Quantum bond vibrations in a C₁₉H₁₃⁺ skeleton with one five-membered ring, two six-membered rings and one eight-membered ring

In a Su–Schrieffer–Heeger model without Coulomb terms, 18 π electrons in all, each of spin ½, move on 19 carbon atoms, bonded along 1–2–3–4–5–1, 2–11–10–9–8–7–6–3, 7–15–14–13–12–8, 12–19–18–17–16–13. The one-electron matrix h has −t on each of the 22 bonds, and each t is the coordinate of its own untruncated oscillator, with the potential (t − 1)²/κ and the quantum ω. In units of an unstrained bond's hopping, κ = 0.8 and ω = 0.1. Enclose the ground energy E, counted from the free oscillators' zero-point energy.

Bounds are rounded outwards (lower ones down, upper ones up), and both terms of a bond's energy are rounded so as to lower it. The tables' gaps come from the printed numbers.

At t = 1, det(x + h) = x¹⁹ − 22x¹⁷ + 200x¹⁵ − 2x¹⁴ − 980x¹³ + 30x¹² + 2830x¹¹ − 170x¹⁰ − 4937x⁹ + 466x⁸ + 5108x⁷ − 646x⁶ − 2927x⁵ + 420x⁴ + 790x³ − 92x² − 64x − 4. The occupied Hückel levels are −2.453, −2.237, −1.798, −1.626, −1.347, −1.176, −0.880, −0.840, −0.559, which before rounding give −25.834. A Lewis structure that doubles 2–11, 3–6, 4–5, 7–8, 9–10, 12–19, 13–16, 14–15, 17–18, at t = 1.8, gives E ≤ −9·2.8 = −25.2.

At any geometry the electrons' energy is at least −tr|X| − μ, with X = h − μ, and tr|X| ≤ tr(A + XA⁻¹X)/2 for every matrix A > 0. That is quadratic in the t's, so H lies above a set of softened harmonic oscillators. For μ = 0 and a diagonal A, each atom adds −A/2. A bond gains −ct², with c the mean of 1/A on its two atoms, and its ground energy is −c/(1 − κc) + (ω/2)(√(1 − κc) − 1).
A = 2.3, as in McClelland's bound, gives E ≥ −19·1.15 − 22(0.6667 + 0.0097) = −36.7308. Better, take A = 2.2 on the 13 atoms with two bonds and 2.6 on the six atoms with three bonds:
eight bonds of type 2–2: c = 5/11, 1 − κc = 7/11, energy −0.7143 − 0.0102
ten bonds of type 2–3: c = 60/143, 1 − κc = 95/143, energy −0.6316 − 0.0093
four bonds of type 3–3: c = 5/13, 1 − κc = 9/13, energy −0.5556 − 0.0084
So E ≥ −(13·2.2 + 6·2.6)/2 − 8·0.7245 − 10·0.6409 − 4·0.564 = −36.561.

From above, relaxing the bonds to t = 1 + κp, with p the bond order, moves the levels to −3.55, −3.24, −2.66, −2.45, −2.02, −1.73, −1.35, −1.26, −0.89, at an elastic cost of 6.256. From the unrounded levels, that determinant gives E ≤ −32.060, and mixing in states with one phonon and one electron–hole pair gives E ≤ −32.144 (50 ms). The unrounded levels' HOMO–LUMO gap goes from 0.634 to 1.100. The tables give upper minus lower bound relative to the upper bound's gain over Hückel, here 6.310. The choice A = |X|, with μ at the Fermi level, makes the inequality exact at one geometry. At the relaxed one its diagonal is 1.86, 2.21, 2.23, 1.86, 1.97, 1.83, 2.25, 2.20, 1.88, 1.98, 1.87, 2.28, 2.30, 1.95, 1.98, 1.97, 2.03, 2.02, 1.98. The first two rows are worked above, and each later bound is a separate certificate with a full matrix A.
A | E ≥ | gap
a number | −36.7308 | 73%
by number of bonds | −36.561 | 70%
|X| with every t ≈ 1.47 | −32.723 | 9.2%
|X| at the relaxed geometry | −32.444 | 4.8%
optimized (70 ms) | −32.431 | 4.5%

At the relaxed geometry the comparison potential touches the true one and is convex, so for classical nuclei that geometry is the global minimum (to 10⁻⁶ in energy). The optimized A leaves frequencies of 0.44 to 0.83 times ω. Against the determinant it loses 0.371, 2.9% of that in the potential's minimum and 97.1% in zero-point energy, while the phonon admixture gains 0.084. Uncertified:
bonds | Hückel p | relaxed t | mean t in the lower bound
1–2 | 0.61 | 1.49 | 1.48
1–5 | 0.64 | 1.50 | 1.50
2–3 | 0.35 | 1.22 | 1.24
2–11 | 0.61 | 1.51 | 1.49
3–4 | 0.58 | 1.46 | 1.44
3–6 | 0.64 | 1.55 | 1.53
4–5 | 0.66 | 1.54 | 1.53
6–7 | 0.51 | 1.40 | 1.40
7–8 | 0.52 | 1.44 | 1.42
7–15 | 0.55 | 1.41 | 1.41
8–9 | 0.53 | 1.40 | 1.41
8–12 | 0.49 | 1.38 | 1.38
9–10 | 0.68 | 1.57 | 1.55
10–11 | 0.60 | 1.46 | 1.46
12–13 | 0.52 | 1.44 | 1.43
12–19 | 0.58 | 1.45 | 1.45
13–14 | 0.53 | 1.39 | 1.39
13–16 | 0.57 | 1.45 | 1.45
14–15 | 0.73 | 1.62 | 1.60
16–17 | 0.71 | 1.58 | 1.58
17–18 | 0.61 | 1.47 | 1.47
18–19 | 0.71 | 1.58 | 1.57

one change | range of relaxed t | E ≥, relaxed A | E ≥, optimized A | E ≤ | gap
ω = 0.03 | as above | −32.176 | −32.175 | −32.087 | 1.4%
ω = 0.3 | as above | −33.210 | −33.118 | −32.286 | 13%
ω = 0.5 | as above | −33.976 | −33.758 | −32.403 | 21%
ω = 1 | as above | −35.890 | −35.224 | −32.635 | 38%
κ = 0.1 | 1.03 to 1.07 | −26.667 | −26.667 | −26.624 | 5.4%
κ = 0.2 | 1.07 to 1.15 | −27.496 | −27.495 | −27.413 | 5.2%
κ = 0.3 | 1.10 to 1.22 | −28.324 | −28.322 | −28.202 | 5.1%
κ = 1.2 | 1.30 to 1.95 | unstable | −35.717 | −35.303 | 4.4%
κ = 1.5 | 1.34 to 2.20 | unstable | −38.205 | −37.678 | 4.4%